Casimir bounds for Cu₁₄ as a tetrakis hexahedron

All 14 sites are Cu²⁺ (s = 1/2). H = Σ J Sᵢ·Sⱼ over 36 bonds (model values, cm⁻¹):
J = −20 on 2–4, 2–7, 2–12, 4–6, 4–10, 6–7, 6–9, 7–14, 9–10, 9–14, 10–12, 12–14
J = 10 on the path 1–2–…–6, the path 10–11–…–14, 1–4, 1–6, 1–7, 2–13, 3–10, 3–12, 5–9, 5–10, 6–8, 7–8, 7–13, 8–9, 8–14, 9–11, 11–14
Bound E₀, the lowest of its 16,384 energies, by splitting H into solvable pieces.

Bounds are rounded outwards (lower ones down, upper ones up). Gaps, the slack and its shares come from the printed numbers.

If H is a sum of pieces, E₀ is at least the sum of their lowest eigenvalues. S(A) sums the spins on the sites A, so S(A)² = Σ s(s+1) + 2Σ Sᵢ·Sⱼ. Two such spins of sizes a and b, coupled to c (written a ⊗ b → c), have S(A)·S(B) = [c(c+1) − a(a+1) − b(b+1)]/2. Images are under the 48 symmetries generated by (3 13)(4 7)(5 8)(10 14), (2 4 6 7)(3 5 8 13)(9 14 12 10) and (1 3)(6 10)(7 12)(8 11).

Minimizing each bond, E₀ ≥ −24×10×(1/2)×(1/2 + 1) − 12×20×(1/2)×(1/2) = −240. That would need S₁·S(2,4,6,7) = −4×0.75 = −3, below its minimum −1.5.

A star is a site with some of its neighbours. A linear program shares the couplings among stars:
  10 S₁·S(2,4,6,7) ≥ −10×(1/2)×(2 + 1) = −15 [6 images]
  −20 S₂·S₄ ≥ −20×(1/2)×(1/2) = −5 [12 images]
So E₀ ≥ −6×15 − 12×5 = −150. Triangles such as S(1,2,4)² gain nothing. Bicliques such as S(2,6)·S(1,4,7) gain nothing.

Any state's mean energy bounds E₀ from above. A collinear state with 2, 4, 6, 7, 9, 10, 12, 14 down satisfies every bond and gives −12×5 − 24×2.5 = −120. In a coupled state Sᵢ acts as gᵢS(A) (projection theorem), with g = 1 at first. Joining A to B adds the energy K times the product S(A)·S(B), where K = Σ J gᵢgⱼ over the bonds between them:
  Align S(1,3,5,8,11,13) to 3: g = 1/6.
  Align S(2,4,6,7,9,10,12,14) to 4: g = 1/8, inner bonds −12×20×0.25 = −60.
  S(1,3,5,8,11,13) with S(2,4,6,7,9,10,12,14), 3 ⊗ 4 → 1: product (2 − 12 − 20)/2 = −15, K = 24×10×(1/8)×(1/6) = 5, energy −75.
So E₀ ≤ −60 − 75 = −135, with S = 1.

method | certified E₀ | relative gap to −141.84
36 bonds | ≥ −240.00 | 69%
+ 522 stars | ≥ −150.00 | 5.8%
+ 24 triangles | ≥ −150.00 | 5.8%
+ 54 bicliques | ≥ −150.00 | 5.8%
+ mixtures of S(A)², S(B)², S(A)·S(B) on pairs, ≤ 6 connected sites, stars or bicliques (<0.1 s) | ≥ −150.00 | 5.8%
SDP, ⟨O†O⟩ ≥ 0 for O linear in the spins (7 moments, <0.1 s) | ≥ −360.01 | 154%
SDP, O quadratic (102 moments, 0.1 s) | ≥ −142.48 | 0.45%
collinear | ≤ −120.00 | 15%
coupled | ≤ −135.00 | 4.8%
diagonalization (blocks ≤ 1001, 1 s) | −141.85 to −141.84 | 0

Uncertified ⟨Sᵢ·Sⱼ⟩, averaged over images, in the ground state (coupled state in brackets): −0.351 (−0.313) on 1–2, 0.240 (0.250) on 2–4. The last split's slack, −141.84 + 150 = 8.16, divides among its pieces by how far their means in that state (from unrounded correlations) exceed their minima:
piece | mean | minimum | share with images
10 S₁·S(2,4,6,7) | −14.04 | −15 | 71%
−20 S₂·S₄ | −4.80 | −5 | 29%

Diagonalization finds S = 1 for the ground state. It puts other total spins, led by 2, above −130.75, so at least 11.09 cm⁻¹ higher.